Casimir inequalities for a spin-(½, ½, 2) Heisenberg strip with three sites, two squares and one hexagon per cell

Each cell n ∈ ℤ has spins aₙ, bₙ and cₙ of lengths ½, ½ and 2 (ħ = 1), and

H = Σₙ [aₙ·bₙ + 2 (aₙ·cₙ + cₙ·aₙ₊₂) + aₙ·bₙ₊₁ + bₙ·aₙ₊₁].

Bound the ground-state energy per cell, e, in exact rationals by adding angular momenta.

Bounds and percentage ranges are rounded outwards (lower ends down, upper ends up), but a fraction's decimal after ≈ is rounded to the nearest. The gap and percentages come from the printed bounds.

Averaged over n, let x = ⟨aₙ·bₙ⟩, y = ⟨aₙ·cₙ + cₙ·aₙ₊₂⟩/2 and z = ⟨aₙ·bₙ₊₁ + bₙ·aₙ₊₁⟩/2, so that e = x + 4y + 2z. A block here is two groups of spins, with one coupling inside each and one between them. The pairs in a group of total length A add up to [A(A + 1) − Σs(s + 1)]/2, and groups of lengths A ≥ B have a scalar product in [−B(A + 1), AB]. A block's lowest level, averaged over its images under the lattice's symmetries, is a linear inequality on the means, and a linear program combines these.

Single bonds give x ≥ −3/4, y ≥ −3/2 and z ≥ −3/4, so e ≥ −3/4 − 6 − 3/2 = −33/4 = −8.25.

Blocks of three spins:
- b₁·(a₁ + a₂) ≥ −½×(1 + 1), so x + z ≥ −1 (the last optimum had −3/2).
- a₃·(c₁ + c₃) ≥ −½×(4 + 1), so y ≥ −5/4 (was −3/2).
- b₂·(a₁ + a₃) ≥ −½×(1 + 1), so z ≥ −1/2 (was −3/4).
Then e = (x + z) + 4y + z ≥ −1 − 5 − 1/2 = −13/2 = −6.5. An optimal point is x = −1/2, y = −5/4, z = −1/2.

Blocks of four spins:
- a₃·(c₁ + b₃ + c₃) ≥ −½×(9/2 + 1), so x + 2y ≥ −11/4 (was −3).
- b₂·(a₁ + a₂ + a₃) ≥ −½×(3/2 + 1), so x + 2z ≥ −5/4 (was −3/2).
- a₃·(c₁ + b₂ + c₃) ≥ −½×(9/2 + 1), so 2y + z ≥ −11/4 (was −3).
Then e = (2/3)(x + 2y) + (1/3)(x + 2z) + (4/3)(2y + z) ≥ −11/6 − 5/12 − 11/3 = −71/12 ≈ −5.9167. An optimal point is x = −5/12, y = −7/6, z = −5/12.

Blocks of five spins:
- a₃·(c₁ + b₂ + c₃ + b₄) ≥ −½×(5 + 1), so y + z ≥ −3/2 (was −19/12).
Then e = (x + 2y) + 2(y + z) ≥ −11/4 − 3 = −23/4 = −5.75. An optimal point is x = −1/4, y = −5/4, z = −1/4. Such blocks of six gain nothing in x, y and z alone.

All two-group blocks of up to six among nine consecutive spins (ordered a₁, b₁, c₁, a₂, …), with 18 unknowns, stay at −23/4.

From above, take products of blocks in which two groups at full length are coupled to their least total spin. The projection theorem gives the moments, and a bond between blocks has their product. Periods of 1, 2 and 3 cells were searched.
- Single spins, repeated every cell: point a₁ up and b₁, c₁ down. Then x = −1/4, y = −1 and z = −1/4, so e ≤ −19/4 = −4.75.
- Pairs: nothing lower was found.
- Up to five spins, repeated every three cells: couple c₁ + c₃ + c₅ (spin 6) with a₃ + a₅ (spin 1) to total spin 5, pointing down, so that, for example, ⟨c₁·a₃⟩ = −7/6, ⟨cᶻ₁⟩ = −35/18 and ⟨aᶻ₃⟩ = 5/12; point a₁ up and b₁, b₂, b₃ down. Then x = (−1/4 − 2×5/24)/3 = −2/9, y = (−2×35/36 − 4×7/6)/6 = −119/108 and z = (−4×5/24 − 2×1/4)/6 = −2/9, so e ≤ −137/27 ≈ −5.0741.

Numerically, weighted clusters of 9 spins certify e ≥ −5.675 (0.7 s for the best cluster tried), and a matrix-product state of bond dimension 32 certifies e ≤ −5.627 (1 s). The gap between the rational bounds −23/4 and −137/27 is 0.676, about 12% of |e| ≈ 5.627. By the numerical bounds, the rational lower bound's own error is 11 to 19% of that gap.

The matrix-product state has x = −0.2498, y = −1.2176 and z = −0.2536 (uncertified). Its excess over −23/4, which includes its own error, is the sum of each inequality's slack times its multiplier:

inequality | slack | multiplier | product
x + 2y ≥ −11/4 | 0.0650 | 1 | 0.0650
y + z ≥ −3/2 | 0.0288 | 2 | 0.0576

These products, from the rounded means, add up to 0.1226.

With coupling J on the x and z bonds, e = Jx + 4y + 2Jz. Other blocks then matter too:
- a₃·(c₁ + b₂ + b₃ + c₃) ≥ −½×(5 + 1), so x + 2y + z ≥ −3.
- a₃·(c₁ + b₂ + b₃ + c₃ + b₄) ≥ −½×(11/2 + 1), so x + 2y + 2z ≥ −13/4.

J | optimal x, y, z | e ≥
0 to 2 | −1/4, −5/4, −1/4 | −5 − (3/4)J
2 to 8 | −3/4, −1, −1/4 | −4 − (5/4)J